13 repelling beads joined by 24 springs

Classical beads a to m move in three dimensions. Each of the springs ab, al, am, bc, bi, bm, cd, cj, ck, de, df, dm, ef, el, fg, fj, gh, gi, gm, hi, hl, ij, jk, kl has the energy r²/2, and each of the 78 pairs of beads adds 1/r, r being their distance. Springs can cross. Enclose the lowest energy E₀.

Bounds are rounded outwards (lower ones down, upper ones up), the best c down, and energies in other dimensions up. Unless stated otherwise, gaps come from the printed bounds.

For any w > 0, 1/r ≥ m(w) − wr²/2 with m = (3/2)w^(1/3), and equality at w = 1/r³. Giving each pair a weight w leaves Σ m(w) plus a quadratic form in the positions, with the matrix Ω = L − L(w), where L is the springs' graph Laplacian and L(w) that of the weights. So Ω ⪰ 0 proves E₀ ≥ Σ m(w).

Equal weights. The degrees are 3, 4, 4, 4, 3, 4, 4, 3, 4, 4, 3, 4, 4, and det(λ − L) = λ(λ − 5)(λ − 7)(λ² − 6λ + 7)(λ² − 8λ + 13)(λ³ − 11λ² + 37λ − 37)². Its lowest nonzero root, 1.5858, must cover the eigenvalue 13w of L(w), so w = 0.1219 (rounded down) and E₀ ≥ 58.01.

Paths. There are 24, 42, 12 pairs at graph distances D = 1, 2, 3. Try w = c/D³. By Cauchy–Schwarz a pair's r² is at most D times the sum of r² along a shortest path, so it loads each spring there by c/D², shared equally among such paths. The loads, divided by c, are
al el hl kl: 1 + 5/4 + (4/3)/9 = 2.3981
bc dm fg ij: 1 + 4/4 + (7/3)/9 = 2.2593
bi cd fj gm: 1 + 4/4 + (5/3)/9 = 2.1852
ab am ck de ef gh hi jk: 1 + 3/4 + 1/9 = 1.8611
bm cj df gi: 1 + 2/4 + (5/3)/9 = 1.6852
Loads up to 1 keep Ω ⪰ 0, so c ≈ 0.4170. The unrounded c gives m ≈ 1.12064, 0.56032, 0.37355 and E₀ ≥ 54.91. Testing Ω directly allows c = 0.5941, for 61.78.

Free weights. E is convex in the Gram matrix of the beads, so its minimum in 12 dimensions is easy to find, and its unrounded distances give the best w, here rounded down.
pairs | D | r | w | m | r in 3D
ab am ck de ef gh hi jk | 1 | 1.234 | 0.532 | 1.2154 | 1.00–1.57
al el hl kl | 1 | 1.508 | 0.291 | 0.9940 | 1.41–1.75
bc dm fg ij | 1 | 1.433 | 0.339 | 1.0459 | 1.41–1.57
bi cd fj gm | 1 | 1.450 | 0.327 | 1.0334 | 1.41–1.48
bm cj df gi | 1 | 1.171 | 0.623 | 1.2811 | 1.04–1.05
ac ad bk eg em fh hj ik | 2 | 2.107 | 0.106 | 0.7099 | 2.05–2.57
ae ak eh hk | 2 | 2.363 | 0.0758 | 0.6348 | 2.18–2.95
ag ai bh ce dk ej fk hm | 2 | 2.131 | 0.103 | 0.7031 | 1.23–2.56
ah ek | 2 | 2.080 | 0.111 | 0.7209 | 2.03
bd bj ci cm dg fi fm gj | 2 | 1.937 | 0.137 | 0.7733 | 1.75–2.09
bg cf dj im | 2 | 1.864 | 0.154 | 0.8040 | 1.24–2.20
bl cl dl fl gl il jl lm | 2 | 1.981 | 0.128 | 0.7560 | 1.33–2.39
af aj be ch dh ei gk km | 3 | 2.622 | 0.0554 | 0.5718 | 2.01–3.02
bf cg di jm | 3 | 2.334 | 0.0786 | 0.6425 | 1.92–2.71
Ω has the diagonal 0.854, 1.28, 1.28, 1.28, 0.854, 1.28, 1.28, 0.854, 1.28, 1.28, 0.854, 1.812, 1.28, and exact elimination finds only the positive pivots 0.854, 1.02, 0.912, 0.872, 0.628, 0.471, 0.515, 0.396, 0.04, 0.03, 0.01, 0.007. So E₀ ≥ 65.02. Weights of 14 digits (0.01 s) give 65.08, and with the best of 150 descents in 3D,
65.08 ≤ E₀ ≤ 66.97.

Relative to the upper bound, the gap is 13% with equal weights, 18% with paths, 7.7% with the best c and 2.8% with free weights. The relaxed optimum spans 4 dimensions (numerically), with Σx² = 7.45, 5.64, 5.64, 4.22 along its principal axes. The trial has Σx² = 8.90, 8.44, 6.44. Of the gap, from unrounded values, 6.2% is the quadratic form Ω, and the tangents lose 93.8%, led by the rows of ag (22.7%), ab (15.9%) and bl (15.7%). The best energies found in 1D (96.67) and in 2D (71.27) obey the same bound.